A Landau-level droplet of nine bosons at L = 30 with Gaussian repulsion: bounds from smaller clusters

Nine bosons in the plane are restricted to one Landau level, with orbitals of angular momentum 0, 1, 2, … and total angular momentum L = 30, which leaves 3,060 states. A pair of relative angular momentum m (even) has the energy V_m = (3/4)^m, as for a Gaussian potential in the lowest level. Bound the least interaction energy E.

Bounds are rounded outwards (lower ones down, upper ones up), the certificate's constant down, and the first term of each S(x) up. Gaps come from the printed numbers.

The energy is Σ V_m n_m, where n_m ≥ 0 is the mean number of pairs with that m, so conditions on the n_m bound it from below. The m of the 36 pairs sum to 9/2 times the part of L that isn't in the centre of mass, so Σ m n_m ≤ 9·30/2 = 135, a mean m ≤ 15/4. The optimum, on the convex hull of V_m, is n₂ = 4.5 and n₄ = 31.5, with V₂ = 9/16 and V₄ = 81/256, so E ≥ 4.5·(9/16) + 31.5·(81/256) → 12.49.

The guiding-centre structure factor at wave number √x is a mean square. Averaged over directions, that says S(x) = 4.5 exp(x/2) + Σ n_m L_m(x) ≥ 0, with Laguerre's L_m. With the first term rounded up, that optimum has S(0.8) ≈ 6.72 + 4.5·(−0.280) + 31.5·(−0.604) ≈ −13.6. Imposing it at 19 points up to x = 5 gives 15.45, at n₀ ≈ 8.45, n₄ ≈ 15.15 and n₆ ≈ 12.40 (rounded afterwards). The rounded certificate is V_m ≥ 0.7442 − 0.072 m + 0.255 L_m(0.7) for m = 0, 2, …, 30, so E ≥ 36·0.7442 − 0.072·135 − 0.255·6.39 ≥ 15.44. The unrounded certificate, which isn't printed, proves the stronger 15.45.

Clusters give another bound. Let e_k(M) be the least energy of k particles with angular momentum M. Any k of the nine have the same energy per pair as the whole, and a mean internal M ≤ 30(k − 1)/8, so the lower convex hull of e_k over all M ≤ 30 bounds that energy. Only M near the mean are listed, but the hull also takes in the others, bounded by diagonalization or by the hull for k − 1.
k = 3, mean M ≤ 15/2: for M = 3 to 12, e₃ ≥ 2.0156, 1.9028, 1.6823, 1.3439, 1.3439, 1.166, 0.9005, 0.9005, 0.8258, 0.6022. The hull rests on M = 6 and 9, so E ≥ (36/3)·[(1/2)·1.3439 + (1/2)·0.9005] ≥ 13.46.
k = 4, mean M ≤ 45/4: for M = 7 to 16, e₄ ≥ 3.4028, 3.0797, 2.9514, 2.7458, 2.5475, 2.2417, 2.2417, 2.0862, 1.8947, 1.6543. The hull rests on M = 8 and 12, so E ≥ (36/6)·[(3/16)·3.0797 + (13/16)·2.2417] ≥ 14.39.
k = 5, mean M ≤ 15: for M = 10 to 20, e₅ ≥ 5.4382, 5.2752, 4.9443, 4.6724, 4.4772, 4.1631, 4.0355, 3.8497, 3.6539, 3.5048, 3.2152. The hull rests on M = 15, so E ≥ (36/10)·4.1631 ≥ 14.98.
k = 6, mean M ≤ 75/4: for M = 14 to 23, e₆ ≥ 7.8809, 7.4723, 7.1882, 6.9785, 6.5948, 6.4935, 6.1724, 5.9286, 5.7172, 5.5766. The hull rests on M = 18 and 21, so E ≥ (36/15)·[(3/4)·6.5948 + (1/4)·5.9286] ≥ 15.42.

From above, the best single configuration, in the orbitals 1² 4⁷ (exponents are occupations), has n₀, n₂, …, n₁₄ ≈ 10.62, 5.53, 10.83, 3.28, 5.74, 0, 0, 0 and, from all its unrounded n_m, E ≤ 18.32. Diagonalization gives 7.23, 7.15, 10.37, 6.42, 3.88, 0.88, 0.07, 0.004 and E ≤ 16.12.
bound | largest matrix | E ≥ | gap/16.12 | time
pairs | 1 | 12.49 | 23% | –
pairs and S(x) | 1 | 15.45 | 4.2% | 9 ms
k = 3 | 19 | 13.46 | 17% | 10 ms
k = 4 | 64 | 14.39 | 11% | 10 ms
k = 5 | 291 | 14.98 | 7.1% | 60 ms
k = 6 | 1206 | 15.42 | 4.3% | 1 s

For L = 27 to 32, the best of these methods, rerun at each L (reaching k = 8, 7, 7, 6, 6 and 6, with clusters capped at 1,600 states), put E in [16.96, 17.09], [16.37, 16.88], [16.03, 16.50], [15.45, 16.12], [15.12, 15.74], [14.80, 15.38]. So it falls strictly on reaching L = 28, where the lowest state can't be a centre-of-mass excitation.